A one-dimensional cluster A₄B with contact forces

The real line holds four bosons A of mass 1 and one particle B of mass 3. H = Σpᵢ²/2mᵢ + Σgᵢⱼδ(xᵢ − xⱼ) over ten pairs (ħ = 1), where g(AA) = −1 and g(AB) = −1. Is A₄B stable, and where is the bottom E of its spectrum?

Decimal bounds, including those on the margin of stability, are rounded outwards (lower ones down, upper ones up). Percentages come from the printed bounds.

A pair of reduced mass μ has the cusp exp(−κ|x|), with κ = −μg: κ(AA) = 1 × 1/2 = 1/2 and κ(AB) = 1 × 3/4 = 3/4. So A₂ is bound at −½ × 1/2 × 1 = −1/4 and AB is bound at −½ × 3/4 × 1 = −3/8.

Hall–Post: the internal kinetic energy is the sum of the pairs' relative ones with weights (mᵢ + mⱼ)/7, and each weight divides that pair's energy. That gives E ≥ −6 × (1/4)/(2/7) − 4 × (3/8)/(4/7) = −63/8 = −7.8750.

Barta: E is at least the least Hψ/ψ of any positive ψ. The product ψ of the ten cusps cancels every δ, and decays in each gap at the rate a = Σκ of the pairs spanning it. With vᵢ = −∂ᵢ ln ψ/mᵢ, the three orderings up to reflection have
ordering | a | v | Hψ/ψ = −Σ½mv² | probability
AAAAB | 9/4, 7/2, 15/4, 3 | −9/4, −5/4, −1/4, 3/4, 1 | −81/32 − 25/32 − 1/32 − 9/32 − 3/2 = −41/8 | 21/64
AAABA | 9/4, 7/2, 15/4, 9/4 | −9/4, −5/4, −1/4, 1/2, 9/4 | −81/32 − 25/32 − 1/32 − 3/8 − 81/32 = −25/4 | 7/16
AABAA | 9/4, 7/2, 7/2, 9/4 | −9/4, −5/4, 0, 5/4, 9/4 | −81/32 − 25/32 − 25/32 − 81/32 = −53/8 | 15/64
The least value, in AABAA, proves E ≥ −53/8 = −6.6250. The probabilities go as 1/Πa, halved for AABAA with no separate mirror image, and averaging gives E ≤ −191/32 ≤ −5.9687.

The v need not be a gradient. Squaring ∂ᵢ + mᵢvᵢ proves E ≥ −max Σ½mv² whenever the separation speeds of two neighbours, before and after their exchange, add up to at least −2g: 2 for AA and 2 for AB. The optimum rounds to this, with v reversed and negated in mirror images.
ordering | v | Σ½mv²
AAAAB | −2.37, −1.37, −0.37, 0.63, 1.15 | 5.99755
AAABA | −2.26, −1.26, −0.26, 0.58, 2.06 | 6.0078
AABAA | −2.16, −1.16, 0, 1.16, 2.16 | 6.0112
In AAABA, for instance, AA has 2 × 1 = 2, AB has 0.84 + 1.16 = 2 with AABAA and BA has 1.48 + 0.52 = 2 with AAAAB. Hence E ≥ −6.0112.

For an upper bound, let the rate in a gap depend freely on the two groups that it separates: a = 2.2 for A–A₃B, 3.3 for B–A₄, 3.5 for A₂–A₂B and 3.8 for AB–A₃.
ordering | probability | v | Σ½mv² | contacts Σga
AAAAB | 0.3017 | −2.2, −1.3, −0.3, 0.5, 1.1 | 5.250 | −2.2 − 3.5 − 3.8 − 3.3 = −12.8
AAABA | 0.4526 | −2.2, −1.3, −0.3, 8/15, 2.2 | 6.157 | −2.2 − 3.5 − 3.8 − 2.2 = −11.7
AABAA | 0.2457 | −2.2, −1.3, 0, 1.3, 2.2 | 6.530 | −2.2 − 3.5 − 3.5 − 2.2 = −11.4
The unrounded entries give E ≤ −5.9833, and sums of 3, 8 and 24 such functions, with identical particles told apart and then symmetrized, give −5.9920, −5.9939 and −5.9946 (6.6 s).

Against E ≤ −5.9946, relative gaps are 31% for Hall–Post, 11% for Barta and 0.19% for the unrounded v, whose bound is −6.0059 (10 ms). Uncertified, the optimum's multipliers (and the trial state) give probability 0.462 (0.455) to AAABA, 0.274 (0.291) to AAAAB and 0.264 (0.254) to AABAA, while ⟨δ⟩ is 1.10 (1.09) for AA and 1.35 (1.35) for AB.

The same bound on the fragments gives thresholds of at least −3.1286 for A + A₃B, −5/2 for B + A₄, at least −1.5849 for A₂ + A₂B and −11/8 for AB + A₃. So A₄B is stable, by at least 2.8660, or about 48% of |E|.